Eleven impenetrable particles of unequal masses

Point particles of masses 2, 4, 1, 1, 2, 2, 3, 2, 2, 1 and 3 keep that order in a hard box of length 1. H = −Σ(1/mᵢ)∂ᵢ², and ψ vanishes at every contact, so this is a billiard in an 11-simplex. Bound its ground energy E, in units of π².

Bounds are rounded outwards (lower ones down, upper ones up). Percentages come from the printed bounds.

Equal masses m are free fermions with E = 506/m, and adding mass lowers E, so 253/2 ≤ E ≤ 506.

Let s₀, …, s₁₁ be the gaps. Their product φ is positive, and its local energy Hφ/φ, whose minimum is a lower bound (Barta), is 1/(s₀s₁) + 1/(2s₁s₂) + 2/(s₂s₃) + 2/(s₃s₄) + 1/(s₄s₅) + 1/(s₅s₆) + 2/(3s₆s₇) + 1/(s₇s₈) + 1/(s₈s₉) + 2/(s₉s₁₀) + 2/(3s₁₀s₁₁). Apply AM–GM with the weights (8, 3, 8, 7, 5, 6, 4, 6, 5, 8, 6)/66. The resulting monomial is least at s = (8, 11, 11, 15, 12, 11, 10, 10, 11, 13, 14, 6)/132, so π²E ≥ 8×66³/(6⁶·7⁷·8²⁴·10³⁰·11⁴⁴·12³¹·13¹³·14¹⁴·15¹⁵·16⁸·18⁶)^(1/66), or E ≥ 171.0.

Dropping the kinetic energy of every (k + 1)-th particle turns it into a wall that may stand anywhere. A block between walls costs e/length², and by Hölder the blocks together cost at least (Σ∛e)³. Unequal blocks are triangles and tetrahedra, certified by finite elements. Their e and all cube roots are rounded down.

k | frozen particles | blocks' masses and e | cost
1 | 1, 3, 5, 7, 9, 11 | (4) 1/4; (1) 1; (2) 1/2; (2) 1/2; (1) 1 | (0.629 + 1 + 0.793 + 0.793 + 1)³ ≥ 74.88
1 | 2, 4, 6, 8, 10 | (2) 1/2; (1) 1; (2) 1/2; (3) 1/3; (2) 1/2; (3) 1/3 | (0.793 + 1 + 0.793 + 0.693 + 0.793 + 0.693)³ ≥ 108.1
2 | 1, 4, 7, 10 | (4, 1) 2.812; (2, 2) 5/2; (2, 2) 5/2; (3) 1/3 | (1.411 + 1.357 + 1.357 + 0.693)³ ≥ 111.8
2 | 2, 5, 8, 11 | (2) 1/2; (1, 1) 5; (2, 3) 2.062; (2, 1) 3.643 | (0.793 + 1.709 + 1.272 + 1.538)³ ≥ 149.8
2 | 3, 6, 9 | (2, 4) 1.821; (1, 2) 3.643; (3, 2) 2.062; (1, 3) 3.111 | (1.221 + 1.538 + 1.272 + 1.459)³ ≥ 165.4
3 | 1, 5, 9 | (4, 1, 1) 9.474; (2, 3, 2) 6.265; (1, 3) 3.111 | (2.115 + 1.843 + 1.459)³ ≥ 158.9
3 | 2, 6, 10 | (2) 1/2; (1, 1, 2) 11.25; (3, 2, 2) 6.125; (3) 1/3 | (0.793 + 2.240 + 1.829 + 0.693)³ ≥ 171.4
3 | 3, 7, 11 | (2, 4) 1.821; (1, 2, 2) 9.163; (2, 2, 1) 9.163 | (1.221 + 2.092 + 2.092)³ ≥ 157.9
3 | 4, 8 | (2, 4, 1) 7.895; (2, 2, 3) 6.125; (2, 1, 3) 7.924 | (1.991 + 1.829 + 1.993)³ ≥ 196.4

Each particle moves in k of its k + 1 rows, so E ≥ 74.88 + 108.1 ≥ 182.9, E ≥ (111.8 + 149.8 + 165.4)/2 ≥ 213.5 and E ≥ (158.9 + 171.4 + 157.9 + 196.4)/3 ≥ 228.2. From above, try Πsᵃ, with a power a for each gap.

gap | adjacent Σ1/m | a | Σ(1/m)/(2a − 1) | mean s
s₀ | 1/2 | 5/4 | 1/3 | 3.5/45.5 = 0.077
s₁ | 1/2 + 1/4 = 3/4 | 5/4 | 1/2 | 3.5/45.5 = 0.077
s₂ | 1/4 + 1 = 5/4 | 3/2 | 5/8 | 4/45.5 = 0.088
s₃ | 1 + 1 = 2 | 7/4 | 4/5 | 4.5/45.5 = 0.099
s₄ | 1 + 1/2 = 3/2 | 3/2 | 3/4 | 4/45.5 = 0.088
s₅ | 1/2 + 1/2 = 1 | 3/2 | 1/2 | 4/45.5 = 0.088
s₆ | 1/2 + 1/3 = 5/6 | 5/4 | 5/9 | 3.5/45.5 = 0.077
s₇ | 1/3 + 1/2 = 5/6 | 5/4 | 5/9 | 3.5/45.5 = 0.077
s₈ | 1/2 + 1/2 = 1 | 3/2 | 1/2 | 4/45.5 = 0.088
s₉ | 1/2 + 1 = 3/2 | 3/2 | 3/4 | 4/45.5 = 0.088
s₁₀ | 1 + 1/3 = 4/3 | 3/2 | 2/3 | 4/45.5 = 0.088
s₁₁ | 1/3 | 1 | 1/3 | 3/45.5 = 0.066

With Σ(2a + 1) = 45.5 and the fourth column's sum, Dirichlet's integral gives π²E ≤ 44.5×43.5×(2473/360)/4. A polynomial factor improves on it:

degree | terms | E ≤ | excess over 228.2 | time
0 | 1 | 336.9 | 48% | 9 ms
1 | 12 | 331.3 | 45% | 9 ms
2 | 78 | 307.4 | 35% | 20 ms
3 | 364 | 300.2 | 32% | 0.3 s

So 228.2 ≤ E ≤ 300.2, where the lower bound is that of k = 3. The last trial state has the mean gaps (0.067, 0.075, 0.090, 0.105, 0.095, 0.084, 0.078, 0.078, 0.084, 0.094, 0.091, 0.059).